# Bounds from the two-particle reduced Hamiltonian: 7 electrons in 5 orbitals of SiF at 1.48 Å

SiF, with its nuclei 1.48 Å apart along z. We keep 7 electrons in 5 localized ROHF/cc-pVDZ orbitals of the doublet, and freeze the other 16. Filled in the mean field: 1 = s(Si), 2 = p(F), 3 = σ(Si–F). Half filled: 4 = p(Si). Empty: 5 = σ*(Si–F).

H = Σ h_pq E_pq + ½ Σ (pq|rs) (E_pq E_rs − δ_qr E_ps), where E_pq = a†_p↑ a_q↑ + a†_p↓ a_q↓. It is defined by these rounded integrals, in units of 5 millihartree, with h_pq = h_qp and (pq|rs) = (qp|rs) = (rs|pq). Any others are zero.
h11 = −475, h22 = −768, h33 = −970, h44 = −423, h55 = −473, h13 = −35, h15 = −50, h24 = 47, h35 = 84
(11|11) = 86, (11|22) = 53, (11|33) = 61, (11|44) = 73, (11|55) = 68, (22|22) = 168, (22|33) = 161, (22|44) = 59, (22|55) = 85, (33|33) = 201, (33|44) = 65, (33|55) = 100, (44|44) = 71, (44|55) = 64, (55|55) = 75
(12|12) = 1, (13|13) = 1, (14|14) = 16, (15|15) = 10, (23|23) = 24, (24|24) = 6, (25|25) = 4, (34|34) = 1, (35|35) = 17, (45|45) = 4
(11|13) = −1, (11|15) = −5, (11|24) = 4, (11|35) = 5, (22|13) = 2, (22|15) = 13, (22|24) = −22, (22|35) = −30, (33|13) = 3, (33|15) = 16, (33|24) = −18, (33|35) = −37, (44|15) = 1, (44|24) = 3, (44|35) = 2, (55|13) = 1, (55|15) = 4, (55|24) = −3, (55|35) = −7
(12|14) = 3, (12|23) = 1, (12|25) = 1, (12|45) = 1, (13|15) = 2, (13|35) = 1, (14|23) = 3, (14|25) = 2, (14|45) = 3, (15|24) = −1, (15|35) = −2, (23|25) = −4, (23|34) = −3, (23|45) = 4, (24|35) = 8, (25|34) = 2, (25|45) = 1

Proved bounds are rounded outwards, and the gaps between them come from the printed numbers. Means, estimates and other approximate numbers below are rounded one at a time, so a list of them can miss its exact total in the last digit, and one that shows as zero may just be small. The bounds and gains that are used to compare choices come from unrounded coefficients, so a proof with rounded ones can differ from them. Choices that are combined are tuned again together, so their gains do not simply add.

The aim is to bound the lowest energy E of 7 electrons from below, with a proof that diagonalizes only a two-particle matrix.

## A trial state

H is small enough to diagonalize numerically, so we use the ground state and its energy to choose a short trial state, allowing up to nine configurations and 36 determinants in all. For an upper bound, mix these configurations, where |222↑0⟩ means a†_1↑ a†_1↓ a†_2↑ a†_2↓ a†_3↑ a†_3↓ a†_4↑ acting on the vacuum, and so on:
φ1 = |222↑0⟩
φ2 = |220↑2⟩
φ3 = |022↑2⟩
φ4 = |2↑↑2↓⟩ − |2↑↓2↑⟩
The determinant |222↑0⟩ has the energy −2·475 − 2·768 − 2·970 − 423 + 86 + 168 + 201 + 4·53 + 4·61 + 2·73 + 4·161 + 2·59 + 2·65 − 2·1 − 2·1 − 16 − 2·24 − 6 − 1 = −2975. By the Slater–Condon rules, the lower triangle of ⟨φi|H + 2975|φj⟩ is
φ1: 0
φ2: 17, 609
φ3: 10, 1, 233
φ4: −14, −12, 0, 902
Take ψ = 50 φ1 − φ2 − 2 φ3 + φ4. Then ⟨ψ|H + 2975|ψ⟩ = −2629 and ⟨ψ|ψ⟩ = 2507, so E ≤ −2975 − 2629/2507 ≤ −2976.04.

## Putting every pair in the lowest pair state

Each of N particles belongs to N − 1 pairs, so H is the sum over all pairs of M/(N − 1), where M = h(1) + h(2) + (N − 1) v(1, 2) is Coleman's reduced Hamiltonian for two particles, and v is the repulsion. If M's lowest eigenvalue is m, then M − m is a sum of projectors on pair states, each of which contributes the square of an operator that removes a pair. There are N(N − 1)/2 pairs, so E ≥ N m/2.

Write s12 for the singlet pair state of orbitals 1 and 2, t12 for their triplets, and so on. The diagonal of M is 2 h_pp + (N − 1)(pp|pp) for s_pp, and h_pp + h_qq + (N − 1)((pp|qq) ± (pq|pq)) for s_pq and t_pq. All eigenvalues below include the off-diagonal elements too, and were bounded in exact arithmetic.

With N = 7 electrons, the diagonal is
s11 −434, s12 −919, s13 −1073, s14 −364, s15 −480, s22 −528, s23 −628, s24 −801, s25 −707, s33 −734, s34 −997, s35 −741, s44 −420, s45 −488, s55 −496
t12 −931, t13 −1085, t14 −556, t15 −600, t23 −916, t24 −873, t25 −755, t34 −1009, t35 −945, t45 −536
Its lowest singlet and triplet eigenvalues are at least −1111.61 and −1114.05, so E ≥ −3.5·1114.05 = −3899.175.

The same can be done with the 3 holes. The completely filled state has the energy −2629. Holes repel each other as electrons do, and their one-particle matrix is minus the Fock matrix of that state, h′_pq = −h_pq − Σ_r (2 (pq|rr) − (pr|rq)):
h′11 = −93, h′22 = −81, h′33 = 38, h′44 = −143, h′55 = −201, h′13 = 26, h′15 = −4, h′24 = 7, h′35 = 4

With N = 3 holes, the diagonal is
s11 −14, s12 −66, s13 69, s14 −58, s15 −138, s22 174, s23 327, s24 −94, s25 −104, s33 478, s34 27, s35 71, s44 −144, s45 −208, s55 −252
t12 −70, t13 65, t14 −122, t15 −178, t23 231, t24 −118, t25 −120, t34 23, t35 3, t45 −224
Its lowest singlet and triplet eigenvalues are at least −256.71 and −225.62, so E ≥ −2629 − 1.5·256.71 = −3014.065.

Holes do better, so go on with holes. The bound is still about 38.0 below the upper bound.

## Limits on how the pairs can be distributed

From now on let s12 and t12 also stand for the mean numbers of hole pairs in those states, and n1 for the mean number of holes in orbital 1. Counting pairs gives 2 n1 = 2 s11 + Σ_q (s1q + t1q), over q ≠ 1. The bound lets all 3 pairs sit in one state, which fermions can't do. None of these quantities can be negative:
- 1.5 − Σ s, summed over all singlet states, which is half the excess of the total spin squared over its least value.
- 1 − n_p + s_pp, 2 − n_p − n_q + 2 s_pq and 6 − 3 n_p − 3 n_q + 2 t_pq, from squaring the operators that add a pair of holes (the D condition).
- n_p − 2 s_pp, n_p + s_pq − t_pq and 3 n_p − 3 s_pq − t_pq, from squaring the operators that flip a spin in p, or move a particle from p to q without or with a spin matrix (the G condition).
Subtracting any positive multiples of them from H only lowers it, and changes only the diagonal of M and a constant. Subtracting x s_pq or x t_pq lowers that element by 2x, and subtracting x n_p lowers each element by x for each of its particles in p.

Optimizing all 71 quantities together shows that they could raise the bound to about −2979.15 (computed, not proved), and we look for a short proof that comes close to that. We add a few quantities at a time, and stop when the rest would close little of the gap to the upper bound.

## Round 1

The bound so far would be reached by about these numbers of pairs, after sharing out any under 0.1 among the rest:
s55 = 3
They imply n ≈ (0.00, 0.00, 0.00, 0.00, 3.00), against (0.00, 0.00, 0.00, 1.00, 2.00) in ψ. That puts more than two holes in orbital 5. By itself a quantity can help only if it is negative for these numbers, and it can be used most heavily if it is nearly zero in ψ. Each table has a selection of the quantities not yet subtracted. Of those that are clearly negative, it has up to seven that are most negative compared with their effect on M, and any with Σ s. Of those that are clearly positive, it has the one that is smallest in ψ. The last column is what each quantity would add alone, with the best multiples (computed, not proved).

| quantity | for these numbers | in ψ | gain |
| --- | --- | --- | --- |
| 1.5 − Σ s | −1.50 | 0.00 | 23.3 |
| 1 − n4 + s44 | 1.00 | 0.00 | 0.0 |
| n5 − 2 s55 | −3.00 | 0.00 | 30.9 |
| 2 − n1 − n5 + 2 s15 | −1.00 | 0.00 | 19.9 |
| 6 − 3 n1 − 3 n5 + 2 t15 | −3.00 | 0.00 | 30.8 |
| 2 − n2 − n5 + 2 s25 | −1.00 | 0.00 | 30.0 |
| 6 − 3 n2 − 3 n5 + 2 t25 | −3.00 | 0.01 | 30.0 |
| 2 − n3 − n5 + 2 s35 | −1.00 | 0.00 | 30.0 |

Optimizing these together, and leaving out those that add little, leads us to subtract
10.6(n5 − 2 s55)

This leaves the constant 0 to pay, and the diagonal of M becomes
s11 −14, s12 −66, s13 69, s14 −58, s15 −148.6, s22 174, s23 327, s24 −94, s25 −114.6, s33 478, s34 27, s35 60.4, s44 −144, s45 −218.6, s55 −230.8
t12 −70, t13 65, t14 −122, t15 −188.6, t23 231, t24 −118, t25 −130.6, t34 23, t35 −7.6, t45 −234.6
Its lowest singlet and triplet eigenvalues are at least −236.05 and −236.11, so E ≥ −2629 − 1.5·236.11 = −2983.165.

## Round 2

The bound so far would be reached by about these numbers of pairs, after sharing out any under 0.1 among the rest:
s55 = 1, t45 = 2
They imply n ≈ (0.00, 0.00, 0.00, 1.00, 2.00).

| quantity | for these numbers | in ψ | gain |
| --- | --- | --- | --- |
| 1.5 − Σ s | 0.50 | 0.00 | 0.0 |
| 2 − n4 − n5 + 2 s45 | −1.00 | 0.00 | 3.9 |
| n4 + s45 − t45 | −1.00 | 0.00 | 4.0 |

Optimizing these together with the ones subtracted earlier, and leaving out those that add little, leads us to subtract, in all,
23.3(1.5 − Σ s) + 15.8(n4 + s45 − t45)

This leaves the constant 34.95 to pay, and the diagonal of M becomes
s11 32.6, s12 −19.4, s13 115.6, s14 −27.2, s15 −91.4, s22 220.6, s23 373.6, s24 −63.2, s25 −57.4, s33 524.6, s34 57.8, s35 117.6, s44 −129, s45 −208.8, s55 −205.4
t12 −70, t13 65, t14 −137.8, t15 −178, t23 231, t24 −133.8, t25 −120, t34 7.2, t35 3, t45 −208.2
Its lowest singlet and triplet eigenvalues are at least −210.17 and −210.26, so E ≥ −2629 − 1.5·210.26 − 34.95 = −2979.34.

## Where the slack is

As we saw, all the quantities together give about −2979.15. They only change the diagonal of M. The full D, Q and G conditions, whose squares also mix different orbitals, would give about −2976.57 with the same limit on the spin (both computed, not proved).

The lower bound is at most 3.30 below the upper bound. Evaluating each nonnegative part in ψ shows where that slack lies.

| part | slack |
| --- | --- |
| 23.3(1.5 − Σ s) | 0.00 |
| 15.8(n4 + s45 − t45) | 0.03 |
| the pairs above the lowest eigenvalue of M | 3.26 |
| rounding of the total and of the rows above | 0.01 |

## Result

So −2979.34 ≤ E ≤ −2976.04 is proved for this Hamiltonian. The window is 3.30 wide (about 17 millihartree). Diagonalizing in floating point gives E ≈ −2976.48, which isn't part of the proof.

# The same method for 7 electrons in 5 orbitals of SiF at 1.90 Å

SiF, with its nuclei 1.90 Å apart along z. We keep 7 electrons in 5 localized ROHF/cc-pVDZ orbitals of the doublet, and freeze the other 16. Filled in the mean field: 1 = s(Si), 2 = p(F), 3 = σ(Si–F). Half filled: 4 = p(Si). Empty: 5 = σ*(Si–F).

H = Σ h_pq E_pq + ½ Σ (pq|rs) (E_pq E_rs − δ_qr E_ps), where E_pq = a†_p↑ a_q↑ + a†_p↓ a_q↓. It is defined by these rounded integrals, in units of 5 millihartree, with h_pq = h_qp and (pq|rs) = (qp|rs) = (rs|pq). Any others are zero.
h11 = −463, h22 = −709, h33 = −811, h44 = −404, h55 = −474, h13 = −29, h15 = −49, h24 = 35, h35 = 87
(11|11) = 86, (11|22) = 46, (11|33) = 56, (11|44) = 75, (11|55) = 70, (22|22) = 170, (22|33) = 149, (22|44) = 50, (22|55) = 79, (33|33) = 179, (33|44) = 57, (33|55) = 93, (44|44) = 73, (44|55) = 64, (55|55) = 77
(13|13) = 2, (14|14) = 16, (15|15) = 11, (23|23) = 15, (24|24) = 4, (25|25) = 3, (34|34) = 1, (35|35) = 21, (45|45) = 4
(11|13) = −1, (11|15) = −4, (11|24) = 3, (11|35) = 8, (22|13) = 2, (22|15) = 12, (22|24) = −18, (22|35) = −35, (33|13) = 4, (33|15) = 15, (33|24) = −13, (33|35) = −38, (44|13) = 1, (44|15) = 1, (44|24) = 3, (44|35) = 5, (55|13) = 2, (55|15) = 5, (55|24) = −2, (55|35) = −5
(12|14) = 2, (12|25) = 1, (12|45) = 1, (13|15) = 4, (13|35) = 2, (14|23) = 2, (14|25) = 1, (14|45) = 2, (15|24) = −1, (15|35) = −1, (23|25) = −4, (23|34) = −1, (23|45) = 3, (24|35) = 7, (25|34) = 1, (25|45) = 1, (34|45) = 1

The aim is to bound the lowest energy E of 7 electrons from below, with a proof that diagonalizes only a two-particle matrix.

## A trial state

H is small enough to diagonalize numerically, so we use the ground state and its energy to choose a short trial state, allowing up to nine configurations and 36 determinants in all. For an upper bound, mix these configurations, where |222↑0⟩ means a†_1↑ a†_1↓ a†_2↑ a†_2↓ a†_3↑ a†_3↓ a†_4↑ acting on the vacuum, and so on:
φ1 = |222↑0⟩
φ2 = |220↑2⟩
φ3 = |022↑2⟩
φ4 = |2↑↑2↓⟩ − |2↑↓2↑⟩
φ5 = |↑22↑↓⟩ + |↑22↓↑⟩ − 2|↓22↑↑⟩
φ6 = |↑2↓↑2⟩ − |↓2↑↑2⟩
The determinant |222↑0⟩ has the energy −2·463 − 2·709 − 2·811 − 404 + 86 + 170 + 179 + 4·46 + 4·56 + 2·75 + 4·149 + 2·50 + 2·57 − 2·2 − 16 − 2·15 − 4 − 1 = −2622. By the Slater–Condon rules, the lower triangle of ⟨φi|H + 2622|φj⟩ is
φ1: 0
φ2: 21, 365
φ3: 11, 2, 195
φ4: −13, −11, 0, 636
φ5: 9, 6, −24, 0, 633
φ6: 2, −40, −30, −3, −51, 411
Take ψ = 50 φ1 − 3 φ2 − 3 φ3 + φ4 − φ5 − φ6. Then ⟨ψ|H + 2622|ψ⟩ = −5802 and ⟨ψ|ψ⟩ = 2528, so E ≤ −2622 − 5802/2528 ≤ −2624.29.

## Putting every pair in the lowest pair state

All eigenvalues below include the off-diagonal elements too, and were bounded in exact arithmetic.

With N = 7 electrons, the diagonal is
s11 −410, s12 −896, s13 −926, s14 −321, s15 −451, s22 −398, s23 −536, s24 −789, s25 −691, s33 −548, s34 −867, s35 −601, s44 −370, s45 −470, s55 −486
t12 −896, t13 −950, t14 −513, t15 −583, t23 −716, t24 −837, t25 −727, t34 −879, t35 −853, t45 −518
Its lowest singlet and triplet eigenvalues are at least −986.02 and −986.26, so E ≥ −3.5·986.26 = −3451.91.

The same can be done with the 3 holes. The completely filled state has the energy −2335. Holes repel each other as electrons do, and their one-particle matrix is minus the Fock matrix of that state, h′_pq = −h_pq − Σ_r (2 (pq|rr) − (pr|rq)):
h′11 = −88, h′22 = −87, h′33 = −39, h′44 = −136, h′55 = −176, h′13 = 15, h′15 = −3, h′24 = 6, h′35 = 1

With N = 3 holes, the diagonal is
s11 −4, s12 −83, s13 −11, s14 −42, s15 −102, s22 166, s23 202, s24 −115, s25 −99, s33 280, s34 −59, s35 13, s44 −126, s45 −176, s55 −198
t12 −83, t13 −19, t14 −106, t15 −146, t23 142, t24 −131, t25 −111, t34 −63, t35 −71, t45 −192
Its lowest singlet and triplet eigenvalues are at least −206.08 and −193.82, so E ≥ −2335 − 1.5·206.08 = −2644.12.

Holes do better, so go on with holes. The bound is still about 19.8 below the upper bound.

## Limits on how the pairs can be distributed

From now on let s12 and t12 also stand for the mean numbers of hole pairs in those states, and n1 for the mean number of holes in orbital 1. Counting pairs gives 2 n1 = 2 s11 + Σ_q (s1q + t1q), over q ≠ 1. None of these quantities can be negative:
- 1.5 − Σ s, summed over all singlet states, which is half the excess of the total spin squared over its least value.
- 1 − n_p + s_pp, 2 − n_p − n_q + 2 s_pq and 6 − 3 n_p − 3 n_q + 2 t_pq, from squaring the operators that add a pair of holes (the D condition).
- n_p − 2 s_pp, n_p + s_pq − t_pq and 3 n_p − 3 s_pq − t_pq, from squaring the operators that flip a spin in p, or move a particle from p to q without or with a spin matrix (the G condition).
Subtracting x s_pq or x t_pq lowers that element by 2x, and subtracting x n_p lowers each element by x for each of its particles in p.

Optimizing all 71 quantities together shows that they could raise the bound to about −2628.26 (computed, not proved), and we look for a short proof that comes close to that.

## Round 1

The bound so far would be reached by about these numbers of pairs, after sharing out any under 0.1 among the rest:
s55 = 3
They imply n ≈ (0.00, 0.00, 0.00, 0.00, 3.00), against (0.01, 0.00, 0.01, 1.00, 1.98) in ψ. That puts more than two holes in orbital 5. The last column is what each quantity would add alone, with the best multiples (computed, not proved).

| quantity | for these numbers | in ψ | gain |
| --- | --- | --- | --- |
| 1.5 − Σ s | −1.50 | 0.00 | 9.2 |
| 1 − n4 + s44 | 1.00 | 0.00 | 0.0 |
| n5 − 2 s55 | −3.00 | 0.00 | 12.1 |
| 2 − n1 − n5 + 2 s15 | −1.00 | 0.01 | 11.1 |
| 6 − 3 n1 − 3 n5 + 2 t15 | −3.00 | 0.03 | 12.0 |
| 2 − n2 − n5 + 2 s25 | −1.00 | 0.02 | 11.6 |
| 6 − 3 n2 − 3 n5 + 2 t25 | −3.00 | 0.06 | 11.6 |
| 2 − n3 − n5 + 2 s35 | −1.00 | 0.01 | 11.8 |

Optimizing these together, and leaving out those that add little, leads us to subtract
4.3(n5 − 2 s55)

This leaves the constant 0 to pay, and the diagonal of M becomes
s11 −4, s12 −83, s13 −11, s14 −42, s15 −106.3, s22 166, s23 202, s24 −115, s25 −103.3, s33 280, s34 −59, s35 8.7, s44 −126, s45 −180.3, s55 −189.4
t12 −83, t13 −19, t14 −106, t15 −150.3, t23 142, t24 −131, t25 −115.3, t34 −63, t35 −75.3, t45 −196.3
Its lowest singlet and triplet eigenvalues are at least −197.92 and −198.06, so E ≥ −2335 − 1.5·198.06 = −2632.09.

## Round 2

The bound so far would be reached by about these numbers of pairs, after sharing out any under 0.1 among the rest:
s55 = 1.01, t45 = 1.99
They imply n ≈ (0.00, 0.00, 0.00, 1.00, 2.01).

| quantity | for these numbers | in ψ | gain |
| --- | --- | --- | --- |
| 1.5 − Σ s | 0.49 | 0.00 | 0.0 |
| 2 − n4 − n5 + 2 s45 | −1.00 | 0.01 | 3.6 |
| n4 + s45 − t45 | −1.00 | 0.01 | 3.6 |

Optimizing these together with the ones subtracted earlier, and leaving out those that add little, leads us to subtract, in all,
10.6(1.5 − Σ s) + 9.2(n4 + s45 − t45)

This leaves the constant 15.9 to pay, and the diagonal of M becomes
s11 17.2, s12 −61.8, s13 10.2, s14 −30, s15 −80.8, s22 187.2, s23 223.2, s24 −103, s25 −77.8, s33 301.2, s34 −47, s35 34.2, s44 −123.2, s45 −182.4, s55 −176.8
t12 −83, t13 −19, t14 −115.2, t15 −146, t23 142, t24 −140.2, t25 −111, t34 −72.2, t35 −71, t45 −182.8
Its lowest singlet and triplet eigenvalues are at least −184.92 and −184.92, so E ≥ −2335 − 1.5·184.92 − 15.9 = −2628.28.

## Where the slack is

As we saw, all the quantities together give about −2628.26. They only change the diagonal of M. The full D, Q and G conditions, whose squares also mix different orbitals, would give about −2624.72 with the same limit on the spin (both computed, not proved).

The lower bound is at most 3.99 below the upper bound.

| part | slack |
| --- | --- |
| 10.6(1.5 − Σ s) | 0.00 |
| 9.2(n4 + s45 − t45) | 0.07 |
| the pairs above the lowest eigenvalue of M | 3.91 |
| rounding of the total and of the rows above | 0.01 |

## Result

So −2628.28 ≤ E ≤ −2624.29 is proved for this Hamiltonian. The window is 3.99 wide (about 20 millihartree). Diagonalizing in floating point gives E ≈ −2624.60, which isn't part of the proof.

# The same method for 7 electrons in 5 orbitals of SiF at 3.55 Å

SiF, with its nuclei 3.55 Å apart along z. We keep 7 electrons in 5 localized ROHF/cc-pVDZ orbitals of the doublet, and freeze the other 16. Filled in the mean field: 1 = s(Si), 2 = px(F), 3 = pz(F). Half filled: 4 = px(Si). Empty: 5 = pz(Si).

H = Σ h_pq E_pq + ½ Σ (pq|rs) (E_pq E_rs − δ_qr E_ps), where E_pq = a†_p↑ a_q↑ + a†_p↓ a_q↓. It is defined by these rounded integrals, in units of 5 millihartree, with h_pq = h_qp and (pq|rs) = (qp|rs) = (rs|pq). Any others are zero.
h11 = −411, h22 = −605, h33 = −571, h44 = −341, h55 = −383, h13 = 6, h15 = −21, h24 = 6, h35 = −83
(11|11) = 86, (11|22) = 29, (11|33) = 34, (11|44) = 77, (11|55) = 71, (22|22) = 175, (22|33) = 140, (22|44) = 29, (22|55) = 48, (33|33) = 138, (33|44) = 33, (33|55) = 52, (44|44) = 77, (44|55) = 63, (55|55) = 69
(13|13) = 1, (14|14) = 17, (15|15) = 14, (23|23) = 7, (25|25) = 1, (35|35) = 19, (45|45) = 4
(11|13) = 1, (11|15) = −1, (11|24) = 1, (11|35) = −13, (22|13) = −1, (22|15) = 5, (22|24) = −4, (22|35) = 40, (33|13) = −1, (33|15) = 6, (33|24) = −3, (33|35) = 38, (44|24) = 1, (44|35) = −11, (55|13) = −1, (55|15) = 2, (55|35) = −5
(13|15) = −4, (15|35) = 1, (23|25) = 3, (24|35) = −1, (34|45) = −1

The aim is to bound the lowest energy E of 7 electrons from below, with a proof that diagonalizes only a two-particle matrix.

## A trial state

H is small enough to diagonalize numerically, so we use the ground state and its energy to choose a short trial state, allowing up to nine configurations and 36 determinants in all. For an upper bound, mix these configurations, where |222↑0⟩ means a†_1↑ a†_1↓ a†_2↑ a†_2↓ a†_3↑ a†_3↓ a†_4↑ acting on the vacuum, and so on:
φ1 = |222↑0⟩
φ2 = |220↑2⟩
φ3 = |22↑↑↓⟩ + |22↑↓↑⟩ − 2|22↓↑↑⟩
φ4 = |022↑2⟩
φ5 = |↑2↑↓2⟩ − 2|↑2↓↑2⟩ + |↓2↑↑2⟩
The determinant |222↑0⟩ has the energy −2·411 − 2·605 − 2·571 − 341 + 86 + 175 + 138 + 4·29 + 4·34 + 2·77 + 4·140 + 2·29 + 2·33 − 2·1 − 17 − 2·7 = −2059. By the Slater–Condon rules, the lower triangle of ⟨φi|H + 2059|φj⟩ is
φ1: 0
φ2: 19, 129
φ3: 0, 132, 123
φ4: 14, 1, −12, 134
φ5: 3, −6, 24, 0, 273
Take ψ = 20 φ1 − 9 φ2 + 7 φ3 − φ4 − φ5. Then ⟨ψ|H + 2059|ψ⟩ = −7527 and ⟨ψ|ψ⟩ = 782, so E ≤ −2059 − 7527/782 ≤ −2068.62.

## Putting every pair in the lowest pair state

All eigenvalues below include the off-diagonal elements too, and were bounded in exact arithmetic.

With N = 7 electrons, the diagonal is
s11 −306, s12 −842, s13 −772, s14 −188, s15 −284, s22 −160, s23 −294, s24 −772, s25 −694, s33 −314, s34 −714, s35 −528, s44 −220, s45 −322, s55 −352
t12 −842, t13 −784, t14 −392, t15 −452, t23 −378, t24 −772, t25 −706, t34 −714, t35 −756, t45 −370
Its lowest singlet and triplet eigenvalues are at least −843.09 and −843.17, so E ≥ −3.5·843.17 = −2951.095.

The same can be done with the 3 holes. The completely filled state has the energy −1899. Holes repel each other as electrons do, and their one-particle matrix is minus the Fock matrix of that state, h′_pq = −h_pq − Σ_r (2 (pq|rr) − (pr|rq)):
h′11 = −65, h′22 = −54, h′33 = −58, h′44 = −119, h′55 = −116, h′13 = −1, h′15 = −2, h′24 = 1, h′35 = 16

With N = 3 holes, the diagonal is
s11 42, s12 −61, s13 −53, s14 4, s15 −11, s22 242, s23 182, s24 −115, s25 −72, s33 160, s34 −111, s35 −32, s44 −84, s45 −101, s55 −94
t12 −61, t13 −57, t14 −64, t15 −67, t23 154, t24 −115, t25 −76, t34 −111, t35 −108, t45 −117
Its lowest singlet and triplet eigenvalues are at least −116.02 and −119.3, so E ≥ −1899 − 1.5·119.3 = −2077.95.

Holes do better, so go on with holes. The bound is still about 9.3 below the upper bound.

## Limits on how the pairs can be distributed

From now on let s12 and t12 also stand for the mean numbers of hole pairs in those states, and n1 for the mean number of holes in orbital 1. Counting pairs gives 2 n1 = 2 s11 + Σ_q (s1q + t1q), over q ≠ 1. None of these quantities can be negative:
- 1.5 − Σ s, summed over all singlet states, which is half the excess of the total spin squared over its least value.
- 1 − n_p + s_pp, 2 − n_p − n_q + 2 s_pq and 6 − 3 n_p − 3 n_q + 2 t_pq, from squaring the operators that add a pair of holes (the D condition).
- n_p − 2 s_pp, n_p + s_pq − t_pq and 3 n_p − 3 s_pq − t_pq, from squaring the operators that flip a spin in p, or move a particle from p to q without or with a spin matrix (the G condition).
Subtracting x s_pq or x t_pq lowers that element by 2x, and subtracting x n_p lowers each element by x for each of its particles in p.

Optimizing all 71 quantities together shows that they could raise the bound to about −2073.27 (computed, not proved), and we look for a short proof that comes close to that.

## Round 1

The bound so far would be reached by about these numbers of pairs, after sharing out any under 0.1 among the rest:
t34 = 0.59, t45 = 2.41
They imply n ≈ (0.00, 0.00, 0.30, 1.50, 1.21), against (0.01, 0.00, 0.59, 1.00, 1.40) in ψ. The last column is what each quantity would add alone, with the best multiples (computed, not proved).

| quantity | for these numbers | in ψ | gain |
| --- | --- | --- | --- |
| 1.5 − Σ s | 1.50 | 0.00 | 0.0 |
| 1 − n4 + s44 | −0.50 | 0.00 | 3.7 |
| 1 − n5 + s55 | −0.21 | 0.11 | 0.4 |
| n3 + s34 − t34 | −0.30 | 0.68 | 0.4 |
| 2 − n4 − n5 + 2 s45 | −0.71 | 0.11 | 1.4 |
| n4 + s45 − t45 | −0.91 | 0.11 | 1.3 |
| n5 + s45 − t45 | −1.21 | 0.51 | 2.4 |

Optimizing these together, and leaving out those that add little, leads us to subtract
8(1 − n4 + s44) + 1.9(n4 + s45 − t45)

This leaves the constant 8 to pay, and the diagonal of M becomes
s11 42, s12 −61, s13 −53, s14 10.1, s15 −11, s22 242, s23 182, s24 −108.9, s25 −72, s33 160, s34 −104.9, s35 −32, s44 −87.8, s45 −98.7, s55 −94
t12 −61, t13 −57, t14 −57.9, t15 −67, t23 154, t24 −108.9, t25 −76, t34 −104.9, t35 −108, t45 −107.1
Its lowest singlet and triplet eigenvalues are at least −110.87 and −110.85, so E ≥ −1899 − 1.5·110.87 − 8 = −2073.305.

## Where the slack is

As we saw, all the quantities together give about −2073.27. They only change the diagonal of M. The full D, Q and G conditions, whose squares also mix different orbitals, would give about −2069.35 with the same limit on the spin (both computed, not proved).

The lower bound is at most 4.69 below the upper bound.

| part | slack |
| --- | --- |
| 8(1 − n4 + s44) | 0.00 |
| 1.9(n4 + s45 − t45) | 0.21 |
| the pairs above the lowest eigenvalue of M | 4.47 |
| rounding of the total and of the rows above | 0.01 |

## Result

So, rounding outwards, −2073.31 ≤ E ≤ −2068.62 is proved for this Hamiltonian. The window is 4.69 wide (about 23 millihartree). Diagonalizing in floating point gives E ≈ −2068.90, which isn't part of the proof.